Lower bounds from smaller clusters, for charges (−1, −1, +3, −1) of masses (3, 3, 1, 1)

Four point charges move in continuous three-dimensional space, with H = Σ pᵢ²/2mᵢ + Σᵢ<ⱼ qᵢqⱼ/rᵢⱼ and ħ = 1. Particles 1 to 4 have charges −1, −1, +3, −1 and masses 3, 3, 1, 1. E is the bottom of the spectrum, at zero total momentum, with identical particles symmetric in space. Labels such as 13 name groups of particles. Bound E by splitting H.

Bounds are rounded outwards (lower ones down, upper ones up). Gaps, and percentages of them, come from the printed numbers.

If H is split into pieces, E is at least the sum of their ground energies. An attraction −g/r with kinetic energy νk²/2, where the momentum k is conjugate to the separation, has the ground energy −g²/(2ν). An isolated pair has ν = 1/mᵢ + 1/mⱼ:
attracting pairs | g | ν | energy alone
13, 23 | 3 | 4/3 | −3.375
34 | 3 | 2 | −2.25

Drop the repulsions (12, 14, 24) and divide each particle's kinetic energy equally among its attractions. Rounded down, the pairs get ν₁₃ = ν₂₃ = 2/3; ν₃₄ = 4/3, so E ≥ −½[2 × 9/(2/3) + 9/(4/3)] = −16.875. Better, particle 3 gives 0.5 to 13 and 0.5 to 23. Then ν₁₃ = ν₂₃ = 5/6; ν₃₄ = 1, and E ≥ −½[2 × 9/(5/6) + 9/1] = −15.300.

At zero total momentum p₁ can be eliminated, and any combination Σcₙpₙ with cⱼ − cᵢ = 1 (and c₁ = 0) is conjugate to the separation of i and j. A semidefinite program picks
k₁₃ = 0.56p₂ + p₃ + 0.555p₄, ν₁₃ = 1.062
k₂₃ = −0.56p₂ + 0.44p₃ − 0.005p₄, ν₂₃ = 1.062
k₃₄ = −0.202p₃ + 0.798p₄, ν₃₄ = 1.578
To three decimals, Σνk² is 0.666p₂² + 1.332p₃² + 1.332p₄² + 0.666p₂·p₃ + 0.666p₂·p₄ + 0.665p₃·p₄, and twice the kinetic energy is 0.667p₂² + 1.333p₃² + 1.333p₄² + 0.667p₂·p₃ + 0.667p₂·p₄ + 0.667p₃·p₄. Unrounded, the latter minus the former is positive semidefinite. So E ≥ −½[2 × 9/1.062 + 9/1.578] ≥ −11.327.

A triple can also keep part of a repulsion. Each takes a positive part of the kinetic form, which fixes its three ν (rounded here, with their shares of the isolated values; the rest of each is spent in triples that lack that pair). Its energy is at least inf (hφ)/φ for its Hamiltonian h and any φ > 0 (Barta). Here log φ is a polynomial of 255 terms in compactified distances, and Bernstein expansions verify the infimum. With optimized shares:
123: potential −2.07/r₁₃ − 2.07/r₂₃ + 1/r₁₂, with ν₁₃ = 0.9023 (68%), ν₂₃ = 0.9023 (68%), ν₁₂ = 0.3361 (50%). Its pair 13 alone would have −2.374, and the triple is above −3.8018.
134 (and likewise 234): potential −0.93/r₁₃ − 1.5/r₃₄ + 1/r₁₄, with ν₁₃ = 0.3834 (29%), ν₃₄ = 0.9034 (45%), ν₁₄ = 0.4301 (32%). Its pair 34 alone would have −1.245, and the triple is above −1.4371.
So E ≥ −3.8018 − 2 × 1.4371 ≥ −6.676.

From above, 200 correlated Gaussians give E ≤ −6.495, in ball arithmetic. Relative to that energy:
pieces | E ≥ | gap | seconds
pairs, equal shares | −16.875 | 160% | –
pairs, tuned shares | −15.300 | 136% | –
pairs, mixed momenta | −11.327 | 74% | 0.03
triples | −6.676 | 2.8% | 36
Thus −6.676 ≤ E ≤ −6.495, from the row for triples. Triples close 96% of the gap that pairs leave.

The rest is uncertified. The triples' own trial energies add up to −6.657, so up to about 10% of their gap comes from bounding them, and the rest from the splitting. With the repulsions dropped, the best triples would give about −11.1. In the Gaussian state the repulsion is 1.57 (12) and 1.74 (14, 24), or 69% of the pairs' gap of 4.832. Each triple's mean in that state exceeds its bound. The last column is the loss, relative to |E|, of the best splitting without that triple and its copies.
triple | mean | excess, over all copies | loss without it
123 | −3.7508 | 0.0510 | 30%
134 (×2) | −1.3721 | 0.1300 | 37%

The relaxations' optimal ⟨1/r⟩, beside the Gaussian state's:
pairs | coupling | pairs' optimum | triples' optimum | Gaussians
12 | +1 | dropped | 1.5 | 1.57
13, 23 | −3 | 2.82 | 2.2 | 2.20
14, 24 | +1 | dropped | 0.85 | 0.868
34 | −3 | 1.90 | 1.1 | 1.03